Ground-state conditions that use the Hamiltonian: two C–C σ bonds and one lone pair of biacetyl with its O3–C2–C4–O6 dihedral at 120°

Biacetyl (C₄H₆O₂, SMILES CC(=O)C(C)=O, with its heavy atoms numbered from the left), turned about its C2–C4 bond so that the dihedral O3–C2–C4–O6 is 120° (from 151°). Bond lengths in Å: C2–C4 1.54; C4–C5 1.50. We keep 6 electrons in 5 delocalized RHF/6-31G orbitals, named by their main parts, and freeze the other 40. Filled in the mean field: 1 = σ(C2–C4) + σ(C4–C5), 2 = σ(C2–C4) − σ(C4–C5) − p(O6), 3 = σ(C2–C4) − σ(C4–C5) + p(O6). Empty: 4 = σ*(C2–C4) − σ*(C4–C5), 5 = σ*(C2–C4) + σ*(C4–C5).

H = Σ h_pq E_pq + ½ Σ (pq|rs)(E_pq E_rs − δ_qr E_ps), where E_pq = a_p†a_q + b_p†b_q, and a and b annihilate up and down electrons. Our bounds are for this finite model, defined by these rounded integrals, with h_pq = h_qp, (pq|rs) = (qp|rs) = (rs|pq) and all others zero. Repulsion integrals under 15 were replaced by their mean field. All energies are in millihartree.
h11 = −3064, h22 = −2844, h33 = −2428, h44 = −1935, h55 = −1939, h14 = 295, h15 = −21, h23 = −37, h25 = 239, h34 = 15, h35 = 142
(11|11) = 604, (11|22) = 487, (11|33) = 347, (11|44) = 554, (11|55) = 508, (22|22) = 488, (22|33) = 426, (22|44) = 454, (22|55) = 493, (33|33) = 576, (33|44) = 331, (33|55) = 383, (44|44) = 551, (44|55) = 482, (55|55) = 549
(12|12) = 110, (13|13) = 42, (14|14) = 112, (15|15) = 45, (23|23) = 121, (24|24) = 49, (25|25) = 94, (34|34) = 30, (35|35) = 52, (45|45) = 95
(11|14) = −88, (11|15) = 21, (11|23) = 101, (11|25) = −57, (22|14) = −47, (22|23) = 24, (22|25) = −62, (22|35) = −21, (33|14) = −24, (33|23) = −124, (33|34) = −15, (33|35) = −85, (44|12) = 32, (44|13) = 24, (44|14) = −57, (44|15) = 23, (44|23) = 95, (44|24) = 17, (44|25) = −38, (44|34) = 26, (44|35) = 23, (44|45) = 28, (55|12) = −38, (55|13) = −23, (55|14) = −58, (55|23) = 60, (55|24) = −28, (55|25) = −75, (55|45) = −29
(12|13) = 66, (12|24) = 39, (12|34) = 36, (12|45) = 90, (13|15) = 15, (13|24) = 30, (13|34) = 27, (13|45) = 57, (14|24) = 20, (14|25) = 71, (14|35) = 37, (15|24) = 38, (15|25) = −19, (15|34) = 28, (15|45) = 26, (23|35) = 62, (24|34) = 36, (24|45) = 44, (25|35) = 32, (25|45) = −16, (34|45) = 40

We want to raise a lower bound on the energy E of the lowest singlet by using that it is an eigenstate, and not just any state. The variational 2-RDM (two-electron reduced density matrix) lower bound, or bootstrap, is a semidefinite program. Its unknowns are the one- and two-body moments (expectation values), and it minimizes ⟨H⟩ under conditions that the true state meets. The moments that it finds, the minimizer, need not be those of any state. They can be taken real, and averaged over spin rotations. They obey the sum rules ⟨N⟩ = 6, ⟨E_pq N⟩ = 6⟨E_pq⟩ and ⟨S²⟩ = 0, with ⟨b_p†a_q S₊⟩ = 0 since S₊ = Σ a_p†b_p annihilates a singlet. The usual conditions are ⟨O†O⟩ ≥ 0 for every O that removes two electrons (the P condition), adds two (Q) or moves one (G), and each splits into a singlet and a triplet block by the spin of O. We first tried the removal, attachment and spin-flip conditions below on top of P, Q and G, with thresholds just under the exact ones, but together they closed under 1% of the gap. So, to give them more to do, we start with P alone. At each step we try further conditions, going on to larger ones, up to a limit, if none gains much. We shortlist them by their results, and from that list keep the cheapest that gains at least nine tenths as much as the best.

For orbital 1, say, α1 = a1†a1, β1 = b1†b1, α1′ = 1 − α1, n1 = E11, m1 = 2 − n1, S1 is its spin, and z1, s1 and d1 project on zero, single and double occupation. A configuration lists the number of electrons in each orbital. The upper bound comes from a trial state, here the lowest singlet eigenvector, at −10538.088. Its main configurations, with their weights rounded down, are 22200 98.5%, 11211 0.35%, 02220 0.25%, 20202 0.20%, 12111 0.16%, 21120 0.10%. Numbers are computed in floating point unless they are called proved. Proved bounds are rounded outwards. Unproved energies and gains can be off by 1 in their last digit, as we round them so that they add up. Working uses the printed numbers, an expectation value given without working uses the unrounded moments, and a 0 may be a small number rounded.

Erdahl's T1 condition is ⟨O†O + OO†⟩ ≥ 0 for any sum O of products of three annihilators. The three-body terms cancel.
If O takes the state into sectors whose energies are all at least E + Δ, then ⟨O†[H, O]⟩ ≥ Δ⟨O†O⟩. With O a combination of single annihilators (removal) or creators (attachment), this is a matrix condition on the two-body moments, as in the extended Koopmans theorem. For spin flips, O is a combination of the a_p†b_q, and we add the same inequality for O†, which cancels the three-body terms.

We need proved thresholds Δ. The trial state proves E ≤ −10538.087, and P, Q, G and all of T1 prove these bounds on the neighbouring sectors, all rounded outwards.
Removing an electron gives a doublet, at least −10081.632. So removal energies are at least −10081.632 − (−10538.087) ≥ 456.
Adding an electron gives a doublet, at least −9987.077. So attachment energies are at least −9987.077 − (−10538.087) ≥ 551.
Flipping a spin gives a triplet, at least −10049.734. So spin-flip energies are at least −10049.734 − (−10538.087) ≥ 488.

Step 1. P alone gives −12422.502, which leaves a gap of 1884.414. We show a few of the moments, rounded, in units of 10⁻³. We mostly pick ones that differ a lot from the trial state's, or that a test below depends on.
moment | meaning | trial state | minimizer
m1 | holes in orbital 1 | 12 | −939
z1 | orbital 1 empty | 3 | −1937
S1·S2 | spin correlation of orbital 1 and orbital 2 | −3 | −808
S1·S3 | spin correlation of orbital 1 and orbital 3 | −1 | −1377
E32 | an electron from orbital 2 to orbital 3 | −8 | −1436
E41 | an electron from orbital 1 to orbital 4 | 5 | −400
E32m2 | an electron from orbital 2 to orbital 3, times holes in orbital 2 | −3 | −1436
Against the trial state, the minimizer changes the terms of H that move no electrons by −581.70. Among the others, it saves most on moving an electron from orbital 2 to orbital 3 (−1152.37).

The largest Δ at which each condition holds in the trial state is 474 for removal, 564 for attachment and 641 for spin flips, and in the minimizer 1007, −370 and −4. That leaves out the eigenvectors of the right-hand side's matrix with eigenvalues under 0.0001.

At each step we search separately for broken removal, attachment and spin-flip inequalities, and reserve up to two numbered tests for them in this step, and up to one in each later step, even if other kinds of test promise more. To find the other numbered tests, we scan thousands of simple inequalities at the minimizer, and pick a few that it breaks, favouring short ones with a large estimated gain.

(1) This tests the energy of flipping a spin in orbital 1, with O = a1†b1. We write out the commutator's largest terms, with the moments as plain numbers, and add the others last.
⟨[O†, [H, O]]⟩ = ⟨88 E32m1 + (880/3) S1·S2 + 112 S1·S3 − 88 E41m1 − 71 E41E52 − 37 E41E53 − 39 E42E21 + …⟩ = 88(4.1867) + (880/3)(−0.8079) + 112(−1.3767) − 88(−0.4008) − 71(−0.3045) − 37(0.393) − 39(−0.3431) + 26.18 = 59.165
⟨O†O + OO†⟩ = ⟨m1 − 2 z1⟩ = 2.9344
With Δ = 488, ⟨[O†, [H, O]]⟩ − Δ⟨O†O + OO†⟩ = 59.165 − 488(2.9344) ≈ −1372.82, which is impossible. The trial state gives 7.98.

(2) This tests the energy of adding an electron to orbitals 2 and 3, with O = a2† + a3†.
⟨O†[H, O]⟩ = ⟨518 E32m1 + 626 E32m2 + 616 E32 − 197 m1m3 − 340.5 m2m3 + 374 m3E32 − 452 z3 + …⟩ = 518(4.1867) + 626(−1.4362) + 616(−1.4357) − 197(3.507) − 340.5(−1.9474) + 374(−1.4356) − 452(−0.8621) + (−792.45) ≈ −582.23
⟨O†O⟩ = ⟨½ m2 + ½ m3 − E32⟩ = 1.9484
With Δ = 551, ⟨O†[H, O]⟩ − Δ⟨O†O⟩ = −582.23 − 551(1.9484) ≈ −1655.8, which is impossible. The trial state gives 15.81.

(3) X = α5 − α1′ − β1′ takes integer values, so X(X − 1) ≥ 0.
⟨½X(X − 1)⟩ = ⟨α1′ + β1′ + α1′β1′ − α1′α5 − β1′α5⟩ = −470 + (−470) + (−1937) − (−7) − (−18) = −2852, which is impossible. The trial state gives 11.

T2 is like T1, but for products of a creator followed by two annihilators. Three sets in braces give the orbitals for each of O's three factors. Doublet or quartet limits O to that spin. We can ask that a few orbitals have a positive reduced density matrix, with only the electron numbers and spins that the other orbitals can complete. Its higher moments are new unknowns, shared with any other condition on those orbitals.
A condition's cost is its number of Lagrange multipliers: one for an equation or inequality, and r(r + 1)/2 for each spin block with r rows, which makes 1000 for P, Q and G. Its least eigenvalue is that of its matrix at the current minimizer, in the moments' units, with a row for each distinct product of operators. Its gain is the rise in the bound when we add it and solve again. A density matrix has a row for each allowed state. Higher moments are chosen to make the least eigenvalue as large as possible, even where kept conditions share them.
To search for good orbitals for a type of condition, we estimate the gains of many choices, solve with up to three of the most promising, and list the best. Other candidates may just take the orbitals of a numbered test. In all we solve with 17 conditions, and list 12. From a long list like this one we also drop some at random, but never the best of all.
condition | cost | least eigenvalue | gain
(1) alone | 1 | – | 183.385
(2) alone | 1 | – | 305.385
(3) alone | 1 | – | 438.462
attachment energies ≥ 551 | 15 | – | 323.230
density matrix of {1,5} | 15 | −484 | 455.001
removal energies ≥ 456 | 15 | – | 0.000
quartet T2 on {1}†{1,3,5}{2,3,5} | 21 | −2936 | 955.409
triplet Q | 55 | −500 | 670.726
singlet Q | 120 | −1994 | 1794.419
singlet G | 325 | −5985 | 1873.333
triplet G | 325 | −2993 | 1830.012
spin-flip energies ≥ 488 | 325 | – | 1571.355
We keep singlet Q, and the gap falls to 89.995.

Step 2.
moment | meaning | trial state | minimizer
n4 | electrons in orbital 4 | 15 | 105
m1n4 | holes in orbital 1 times electrons in orbital 4 | 16 | 166
E41m3 | an electron from orbital 1 to orbital 4, times holes in orbital 3 | 0 | 270
E21E43 | electrons from orbital 1 to orbital 2 and from orbital 3 to orbital 4 | 0 | −549
E41E23 | electrons from orbital 1 to orbital 4 and from orbital 3 to orbital 2 | 0 | 550

(4) This tests the energy of flipping a spin in orbitals 1, 2, 3 and 4, with O = a1†b2 − a1†b3 − a4†b3.
⟨[O†, [H, O]]⟩ = ⟨689 − (1103/6) E41E23 − (1717/6) E43E31 − (715/3) E42E21 − (641/6) E41E32 − (274/3) E41E52 + (268/3) E31E42 + …⟩ = 689 − (1103/6)(0.5505) − (1717/6)(0.2652) − (715/3)(−0.2639) − (641/6)(0.5259) − (274/3)(−0.5387) + (268/3)(−0.5215) + 39 ≈ 560.23
⟨O†O + OO†⟩ = ⟨1 + m1 + ½ m2 − ½ n4 − ½ m1m2 − ½ m1m3 + ½ m3n4 + ⅔ S1·S2 + ⅔ S1·S3 + ⅔ S3·S4 − E41 + (4/3) E41m3 − ⅔ E43E31 + E32 − (4/3) E32m1 + ⅔ E31E12 + ⅔ E21E43 + (4/3) E41E23⟩ = 1.5007
With Δ = 488, ⟨[O†, [H, O]]⟩ − Δ⟨O†O + OO†⟩ = 560.23 − 488(1.5007) ≈ −172.11, which is impossible. The trial state gives 235.36. Mixing in 172.11/407.47 ≈ 42% of the trial state would repair it, so alone it can close at most that much of the gap.

(5) This tests the amplitude for moving two electrons from orbitals 1 and 3 to orbitals 2 and 4 with the G operators u = a1†a4, v = a2†a3 and w = a3†a2.
⟨u†u⟩ = ⟨α1′α4⟩ = 51
⟨v†v⟩ = ⟨α2′α3⟩ = ⟨α2′ − α2′α3′⟩ = 20 − (−28) = 48
⟨w†w⟩ = ⟨α2α3′⟩ = ⟨α3′ − α2′α3′⟩ = 33 − (−28) = 61
⟨u†v⟩ = ⟨−a2†a4†a3a1⟩ = 183
⟨u†w⟩ = ⟨−a3†a4†a2a1⟩ = 175
⟨v†w⟩ = 0
For O = u − v − w, ⟨O†O⟩ = 51 + 48 + 61 − 2(183) − 2(175) + 2(0) = −556, which is impossible. The trial state gives 13.3.

Braces limit O to some orbitals. The stability condition is ⟨[O†, [H, O]]⟩ ≥ 0 for every combination O of the E_pq, which keeps N and S and so can't lower the energy.
We solve with 14 conditions, and list 12.
condition | cost | least eigenvalue | gain
(4) alone | 1 | – | 4.237
(5) alone | 1 | – | 29.308
removal energies ≥ 456 | 15 | – | 0.000
attachment energies ≥ 551 | 15 | – | 6.178
quartet T2 on {1,2}†{1,4}{3,4} | 21 | −143 | 31.754
T1 on {1,4,5} | 37 | −41 | 10.941
triplet Q | 55 | −196 | 61.239
(5) for every choice of orbitals | 60 | – | 30.765
stability condition | 325 | – | 0.000
spin-flip energies ≥ 488 | 325 | – | 31.065
triplet G | 325 | −116 | 64.142
singlet G | 325 | −468 | 85.017
We keep singlet G, and the gap falls to 4.978.

Step 3. The unit is now 10⁻⁴.
moment | meaning | trial state | minimizer
d5 | orbital 5 doubly occupied | 43 | 73
m1n5 | holes in orbital 1 times electrons in orbital 5 | 72 | 169
n4n5 | electrons in orbital 4 times electrons in orbital 5 | 53 | 197
S1·S5 | spin correlation of orbital 1 and orbital 5 | 9 | 16
E41² | a pair from orbital 1 to orbital 4 | −1018 | −1297
With K = n4 + n5 electrons excited, ⟨K(K − 1)⟩/⟨K⟩ would be 1 for double excitations alone. It is 1.01 in the trial state and 2.09 in the minimizer, whose excitations come in larger bunches.

(6) The spin of orbital 1 can couple to orbital 5 only while that holds one electron, and S1·S5 is −¾ in a singlet and ¼ in a triplet. So S1·S5 ≤ ¼ s5.
⟨¼ s5 − S1·S5⟩ = ¼(15) − 16 = −12.25, which is impossible. The trial state gives 3.7.

We solve with 13 conditions, and list 9.
condition | cost | least eigenvalue | gain
T1 on {1,2} | 3 | 9922 | 0.000
attachment energies ≥ 551 | 15 | – | 0.065
density matrix of {1,5} | 15 | −6.2 | 0.250
removal energies ≥ 456 | 15 | – | 0.000
(6) for every choice of orbitals | 20 | – | 0.344
triplet Q | 55 | −13 | 2.261
quartet T2 on {4,5}†{1,4,5}{2,4,5} | 78 | −18 | 2.084
triplet G | 325 | −47 | 3.790
spin-flip energies ≥ 488 | 325 | – | 0.000
The last addition has cut the gain of spin-flip energies ≥ 488 from 31.065 to 0.000. We keep triplet G, and the gap falls to 1.188.

Step 4. The unit is now 10⁻⁵.
moment | meaning | trial state | minimizer
m1n4 | holes in orbital 1 times electrons in orbital 4 | 1621 | 1981
m2n5 | holes in orbital 2 times electrons in orbital 5 | 1378 | 1695
S4·S5 | spin correlation of orbital 4 and orbital 5 | −342 | −248
E41² | a pair from orbital 1 to orbital 4 | −10182 | −11593
E52² | a pair from orbital 2 to orbital 5 | −8954 | −10213
Against the trial state, the minimizer changes the terms of H that move no electrons by +1.10. Among the others, it saves most on moving a pair from orbital 1 to orbital 4 (−1.58), then a pair from orbital 2 to orbital 5 (−1.18), then a pair from orbital 3 to orbital 5 (−0.77).
⟨K(K − 1)⟩/⟨K⟩ is 1.26, against 1.01 in the trial state.

(7) This tests the amplitude for moving two electrons from orbitals 1 and 4 to orbitals 2 and 5 with the Q operators u = b1†b4†, v = b2†b5† and w = b1†b5†.
⟨u†u⟩ = ⟨β1′β4′⟩ = ⟨β1′ − β1′β4⟩ = 611 − 536 = 75
⟨v†v⟩ = ⟨β2′β5′⟩ = ⟨β2′ − β2′β5⟩ = 573 − 458 = 115
⟨w†w⟩ = ⟨β1′β5′⟩ = ⟨β1′ − β1′β5⟩ = 611 − 163 = 448
⟨u†v⟩ = ⟨b2†b5†b4b1⟩ = −128
⟨u†w⟩ = ⟨−b5†b4β1′⟩ = 22
⟨v†w⟩ = ⟨−b2†b1 + b2†b1β5⟩ = −(−18) + 75 = 93
For O = 4u + 4v − w, ⟨O†O⟩ = 16(75) + 16(115) + 448 + 32(−128) − 8(22) − 8(93) = −1528, which is impossible. The trial state gives 98.

We solve with 9 conditions, and list 7.
condition | cost | least eigenvalue | gain
T1 on {1,2} | 3 | 98818 | 0.000
removal energies ≥ 456 | 15 | – | 0.000
attachment energies ≥ 551 | 15 | – | 0.000
quartet T2 on {4,5}†{1,5}{4,5} | 21 | −30 | 0.044
triplet Q | 55 | −55 | 0.439
(7) for every choice of orbitals | 60 | – | 0.172
spin-flip energies ≥ 488 | 325 | – | 0.000
We keep triplet Q, and the gap falls to 0.749.

Step 5.
moment | meaning | trial state | minimizer
d5 | orbital 5 doubly occupied | 428 | 523
z1 | orbital 1 empty | 299 | 375
S4·S5 | spin correlation of orbital 4 and orbital 5 | −342 | −284
E41² | a pair from orbital 1 to orbital 4 | −10182 | −11129
E53² | a pair from orbital 3 to orbital 5 | −5734 | −6787
⟨K(K − 1)⟩/⟨K⟩ is 1.19, against 1.01 in the trial state.

(8) This tests the amplitude for moving two electrons from orbitals 2 and 4 to orbitals 1 and 5 with the T2 operators u = b5†a4a5, v = b1†a1a4, w = b2†a1a5 and x = b3†a1a5, writing (u,v) for ⟨u†v + vu†⟩.
(u,u) = ⟨α4α5β5′ + α4′α5′β5⟩ = ⟨β5 + α4α5 − α4β5 − α5β5⟩ = 731 + 80 − 269 − 523 = 19
(v,v) = ⟨α1β1′α4 + α1′β1α4′⟩ = ⟨α1′ − α1′β1′ − α1′α4 + β1′α4⟩ = 610 − 375 − 492 + 417 = 160
(w,w) = ⟨α1β2′α5 + α1′β2α5′⟩ = ⟨α1′ − α1′β2′ − α1′α5 + β2′α5⟩ = 610 − 200 − 188 + 349 = 571
(x,x) = ⟨α1β3′α5 + α1′β3α5′⟩ = ⟨α1′ − α1′β3′ − α1′α5 + β3′α5⟩ = 610 − 84 − 188 + 200 = 538
(u,v) = ⟨a1†b5†b1a5⟩ = −55
(u,w) = ⟨−a1†b5†b2a4⟩ = −122
(u,x) = ⟨−a1†b5†b3a4⟩ = −38
(v,w) = ⟨−a5†b1†b2a4⟩ = 255
(v,x) = ⟨−a5†b1†b3a4⟩ = 198
(w,x) = ⟨b3†b2α1′ − b3†b2α5⟩ = −116 − (−217) = 101
For O = 12u − 6v + 5w + 2x, (O,O) = 144(19) + 36(160) + 25(571) + 4(538) − 144(−55) + 120(−122) + 48(−38) − 60(255) − 24(198) + 20(101) = −1653, which is impossible. The trial state gives 1478. So alone it can close at most 1653/3131 ≈ 53% of the gap.

We solve with 26 conditions, and list 12.
condition | cost | least eigenvalue | gain
(8) alone | 1 | – | 0.015
(8) with any coefficients | 10 | −8.1 | 0.017
attachment energies ≥ 551 | 15 | – | 0.000
removal energies ≥ 456 | 15 | – | 0.000
(7) for every choice of orbitals | 60 | – | 0.000
quartet T2 on {1,2,3,5}†{1,5}{4,5} | 78 | −19 | 0.081
density matrices of {1,2,3} and {1,4,5} | 182 | −2.2 | 0.092
quartet T2 on {1,2,3,5}†{4,5}{1,3,5} | 210 | −23 | 0.212
T1 on {2,3,4,5} | 220 | −17 | 0.012
density matrices of {1,2,3}, {1,4,5} and {2,4,5} | 273 | −2.2 | 0.114
spin-flip energies ≥ 488 | 325 | – | 0.000
quartet T2 on {1,4,5}†{1,3,4}{2,3,4,5} | 378 | −51 | 0.437
We keep quartet T2 on {1,4,5}†{1,3,4}{2,3,4,5}, and the gap falls to 0.312.

How much does the threshold matter? The least spin-flip energy, from the sectors' lowest eigenvalues, is 636.2. We impose the spin-flip condition with several thresholds, valid or not.
Δ | bound at the start | with our other additions
438 | −10941.321 | −10538.400
488 | −10851.147 | −10538.400
646 | −10680.806 | −10537.983
671 | −10646.114 | over 100 above the trial state
741 | over 100 above the trial state | over 100 above the trial state
From Δ = 646 on, a result lies above the trial state's −10538.088. So a threshold that is only guessed can give a false bound.

T2′ extends T2 by letting each of its two squares add its own single annihilators, on any of the same orbitals, to O.
Our five additions cost 1203. Leaving out each addition in turn would lose 1.534, 2.855, 0.299, 0.273 and 0.437. For comparison, P, Q and G leave 0.749 alone, or 0.001 with all of T2′.

For the conditions that we kept, the Lagrange multipliers write H as a constant plus terms with nonnegative expectation values (a sum-of-squares certificate, too long to print). Rounding them and the trial state, checking in exact arithmetic and rounding the result outwards proves −10538.400 ≤ E ≤ −10538.087.
Evaluating the certificate in the trial state shows where the remaining gap is, rounded so as to add up: 0.022 in P, 0.021 in singlet Q, 0.087 in singlet G, 0.036 in triplet G, 0.032 in triplet Q and 0.114 in quartet T2 on {1,4,5}†{1,3,4}{2,3,4,5}.